Relaxation rate of a facilitated spin chain

In equilibrium the sites of an infinite chain independently hold 0 or 1, with probabilities 1/3 and 2/3. Site i is redrawn at rate 1 if at least one of the sets {i + 1, i + 2}, {i − 1, i + 1, i + 3} and {i − 1, i + 2, i + 3} holds only 1's, and is frozen otherwise. Bound the generator's gap Δ.

All bounds are rounded outwards (lower ones down, upper ones up). The percentage width comes from the printed bounds, as does the percentage after “at least”, which is rounded down.

Minus the generator is H = Σhᵢ, where hᵢ = g(1 − average over site i), and the rate g depends on the context, which is written with a dot for that site. A site with 111 on its right is always mobile, so that string can spread to free any site, and only constants are invariant.

On 2 free sites (in parentheses) between fixed ones, the nonzero blocks of H are
0(00,01,10,11)110 (and 1 more with this spectrum): [[2,−2,0,0], [−1,3,0,−2], [0,0,2,−2], [0,−1,−1,2]]/3, characteristic polynomial x(x − 1)(3x² − 6x + 2), eigenvalues 0, (3 − √3)/3, 1, (3 + √3)/3
0(01,11)100 (and 3 more with this spectrum): [[2,−2], [−1,1]]/3, eigenvalues 0, 1
0(01,10,11)101 (and 2 more with this spectrum): [[2,0,−2], [0,2,−2], [−1,−1,2]]/3, eigenvalues 0, 2/3, 4/3
1(00,01,10,11)110 (and 1 more with this spectrum): [[4,−2,−2,0], [−1,3,0,−2], [−1,0,3,−2], [0,−1,−1,2]]/3, eigenvalues 0, 1 (×2), 2

On 3 free sites, the slowest blocks of H are
0(000,001,010,011,100,101,110,111)110 (and 1 more with this spectrum): [[2,−2,0,0,0,0,0,0], [−1,3,0,−2,0,0,0,0], [0,0,2,−2,0,0,0,0], [0,−1,−1,4,0,0,0,−2], [0,0,0,0,4,−2,−2,0], [0,0,0,0,−1,3,0,−2], [0,0,0,0,−1,0,3,−2], [0,0,0,−1,0,−1,−1,3]]/3, characteristic polynomial x(x − 1)²(9x² − 21x + 8)(9x³ − 33x² + 32x − 6), eigenvalues 0, 0.245, (7 − √17)/6, 1 (×2), 1.25, …
0(001,010,011,101,110,111)101: [[2,0,−2,0,0,0], [0,2,−2,0,0,0], [−1,−1,4,0,0,−2], [0,0,0,2,0,−2], [0,0,0,0,2,−2], [0,0,−1,−1,−1,3]]/3, eigenvalues 0, 1/3, 2/3 (×2), 4/3, 2
0(010,011,101,110,111)011 (and 1 more with this spectrum): [[2,−2,0,0,0], [−1,3,0,0,−2], [0,0,2,0,−2], [0,0,0,2,−2], [0,−1,−1,−1,3]]/3, characteristic polynomial x(3x − 2)(27x³ − 90x² + 87x − 22), eigenvalues 0, 0.395, 2/3, 1.16, 1.78

Upper bounds. A test function Σₓe^(ikx)uₓ gives Δ ≤ f/S, its Dirichlet form over its variance, per site. Below, [w] is 1 where the string w occurs and 0 elsewhere. For u = [000000] at k = 0, f sums probability × rate × |change|² over one direction of each move that contributes: 00000(1→0)11 8/6561 × 1/3 × 1. S is the Fourier sum of the covariances at all distances, and both come from unrounded values. The best few distinct bounds from each length of string, with k the best multiple of π/2 or π/3 for each u:
u | mean | covariance at distance 0, 1, … | k | S | f | Δ ≤
[0] | 1/3 | 2/9 | 0 | 2/9 | 104/729 | 52/81
[00] | 1/9 | 8/81, 2/81 | 0 | 4/27 | 40/729 | 10/27
[10] | 2/9 | 14/81, −4/81 | π | 22/81 | 128/729 | 64/99
[000] | 1/27 | 26/729, 8/729, 2/729 | 0 | 46/729 | 8/729 | 4/23
[100] | 2/27 | 50/729, −4/729, −4/729 | π/2 | 58/729 | 32/729 | 16/29
[0000] | 1/81 | 80/6561, 26/6561, 8/6561, 2/6561 | 0 | 152/6561 | 8/2187 | 3/19
[00000] | 1/243 | 242/59049, 80/59049, 26/59049, 8/59049, … | 0 | 158/19683 | 8/6561 | 12/79
[000000] | 1/729 | 0.00137, 0.000455, 80/531441, 26/531441, … | 0 | 1444/531441 | 8/19683 | 54/361
Optimizing u on 2, 3, 7, 9 sites (2, 4, 64, 256 parameters, 0.2 s) gives Δ ≤ 10/27, 0.169, 0.0935, 0.0830 at k = 0.

Lower bounds. Let εₘ be the least nonzero level of m consecutive terms with the worst fixed boundary. Terms more than 3 apart commute, so their products are ≥ 0, and ‖h‖ ≤ 1. Squaring the block and adding its translates, as Knabe did, then gives Δ ≥ (mεₘ − 3²)/(m − 3), which no length below makes positive. More flexibly, a semidefinite program makes Σᵢⱼhᵢhⱼ/(m − |i − j|) − γΣhᵢ/m + Y⊗1 − 1⊗Y ≥ 0 on the block, where Y acts on the excited states of m − 1 terms, within each class of strings that they connect. Over all translates Y cancels and only distant products are missing, so H² ≥ γH and Δ ≥ γ.
m | largest matrix | εₘ ≥ | that boundary | unknowns in Y | γ | seconds
4 | 16 | 0.1729 | 0…110 | 185 | fails (≈ −0.096) | 0.07
5 | 32 | 0.1370 | 0…110 | 826 | fails (≈ −0.010) | 0.3
6 | 64 | 0.1169 | 0…110 | 3493 | 0.0316 | 8
7 | 128 | 0.1043 | 0…110 | – | not run | 0.1
8 | 256 | 0.0955 | 0…110 | – | not run | 0.3

What mattered at m = 6. Each version of that inequality is limited by a worst block state (uncertified), whose products at distance 0, 1, … add up to about the best γ, in units of its energy. With Y = 0 it has 18, 10, 25, 28, 11, 8% of its energy on successive terms (averaged over degenerate states), whereas Y forces equal shares.
version | % of its energy in the leading contexts | products by distance | γ
Y = 0 | 0·111: 41, 1·011: 27, 1·111: 15, 0·110: 9, the rest: 8 | 1.000, −0.008, −0.836, −0.409, 0.021, 0.006 | none
no products beyond distance 3 | 0·111: 39, 1·011: 25, 0·110: 12, 1·111: 10, the rest: 14 | 1.000, −0.061, −0.733, −0.265 | none
full | 0·111: 57, 1·011: 16, 0·110: 14, 1·111: 6, the rest: 7 | 1.0000, −0.3144, −0.5669, −0.1109, 0.0139, 0.0099 | 0.0316

So 0.0316 ≤ Δ ≤ 0.0830, a width of 62% of the upper bound. The level ε₈ exceeds Δ by at least 15%.